Smearing bounds for a quantum plasma of three species

Point charges Z fill space on a rigid background of charge density −3/(4πr_s³), with Coulomb forces, in Hartree units. We bound the ground-state energy per particle, ε, at r_s = 0.08, 0.4, 1.5 and 15.

Species | Fixed share | Z | Mass | Statistics
A | 0.5 | 2 | 1 | Bose
B | 0.4 | 3 | 3 | Fermi, two flavours
C | 0.1 | 5 | 4 | Bose

Bounds are rounded outwards (lower ones down, upper ones up), and each species' trial energy is rounded up. Gaps come from the printed numbers.

Following Lieb and Narnhofer, smear each charge over a radius R, with a share Q(y) of it within yR. By Newton's theorem that lowers the repulsion, and with the self-energies Z²α/R added the electrostatic energy is positive. Here α = (1 + ∫₀¹Q²/y² dy)/2. The background costs ZβR²/(2r_s³) more, with β = ∫₀¹y² dQ. The best R = r_s∛(Zα/β) bounds the potential energy by −cZ^(5/3)/r_s, where c = (3/2)∛(α²β).

(a) The density ∝ (1 + 3y²)(1 − y⁵)/y has Q = (42/65)y² + (63/65)y⁴ − (12/65)y⁷ − (28/65)y⁹, so Q²/y² = (1764/4225)y² + (5292/4225)y⁴ + (3969/4225)y⁶ − (1008/4225)y⁷ − (3864/4225)y⁹ − (3528/4225)y¹¹ + (144/4225)y¹² + (672/4225)y¹⁴ + (784/4225)y¹⁶. Then 2α = 1 + 588/4225 + 5292/21125 + 567/4225 − 126/4225 − 1932/21125 − 294/4225 + 144/54925 + 224/21125 + 784/71825 = 6336064/4668625, and β = 21/65 + 42/65 − 28/195 − 252/715 = 203/429. So ∛(α/β) = 1.128 and c ≤ 0.9027.

(b) The density ∝ y²(1 + 5y²)(1 − y²)² has Q = (77/32)y⁵ + (165/32)y⁷ − (385/32)y⁹ + (175/32)y¹¹, so Q²/y² = (5929/1024)y⁸ + (12705/512)y¹⁰ − (32065/1024)y¹² − (25025/256)y¹⁴ + (205975/1024)y¹⁶ − (67375/512)y¹⁸ + (30625/1024)y²⁰. Then 2α = 1 + 5929/9216 + 1155/512 − 32065/13312 − 5005/768 + 205975/17408 − 67375/9728 + 4375/3072 = 49280/37791, and β = 55/32 + 385/96 − 315/32 + 1925/416 = 20/39. So ∛(α/β) = 1.083 and c ≤ 0.9028.

(c) The density ∝ (1 + 4y²)/y² has Q = (3/7)y + (4/7)y³, so Q²/y² = 9/49 + (24/49)y² + (16/49)y⁴. Then 2α = 1 + 9/49 + 8/49 + 16/245 = 346/245, and β = 1/7 + 12/35 = 17/35. So ∛(α/β) = 1.133 and c ≤ 0.9350.

The uniform ball has α = β = 3/5 and c = 9/10, the best of these. Here ⟨Z^(5/3)⟩ = 0.5 × 3.1748 + 0.4 × 6.2403 + 0.1 × 14.620 = 5.5455, which one radius for all would raise to ∛(⟨Z²⟩²⟨Z⟩) = ∛(8.1² × 2.7) = 5.6162. Ideal Fermi seas bound the kinetic energy by (0.4 × 0.10312)/r_s² = 0.041248/r_s². From above, fermions take the best of a Fermi sea, a polarized one and a polarized determinant of Gaussians on a bcc lattice while bosons take a Bogoliubov state or a bcc crystal of Gaussians. The species are either mixed but independent, or apart in neutral domains, and the table has each one's energy per particle.

r_s | 0.08 | 0.4 | 1.5 | 15
ε ≥, uniform balls of one radius | −56.74 | −12.38 | −3.352 | −0.3368
ε ≥, (a) | −56.13 | −12.26 | −3.319 | −0.3336
ε ≥, (b) | −56.14 | −12.26 | −3.320 | −0.3336
ε ≥, (c) | −58.37 | −12.71 | −3.439 | −0.3455
ε ≥, uniform balls with R ∝ ∛Z | −55.95 | −12.22 | −3.309 | −0.3326
A mixed | −7.78 (Bogoliubov) | −1.84 (Bogoliubov) | −0.665 (crystal) | −0.1138 (crystal)
B mixed | −11.16 (sea) | −6.72 (crystal) | −2.298 (crystal) | −0.2672 (crystal)
C mixed | −61.44 (crystal) | −15.80 (crystal) | −4.583 (crystal) | −0.4842 (crystal)
ε ≤, mixed | −14.49 | −5.18 | −1.710 | −0.2122
A apart | −10.33 (Bogoliubov) | −2.49 (Bogoliubov) | −0.765 (crystal) | −0.1529 (crystal)
B apart | −8.07 (sea) | −8.08 (crystal) | −2.909 (crystal) | −0.3468 (crystal)
C apart | −89.67 (crystal) | −26.11 (crystal) | −7.819 (crystal) | −0.8441 (crystal)
ε ≤, apart | −17.36 | −7.08 | −2.328 | −0.2995
best gap/(0.9⟨Z^(5/3)⟩/r_s) | 62% | 41% | 29% | 9.9%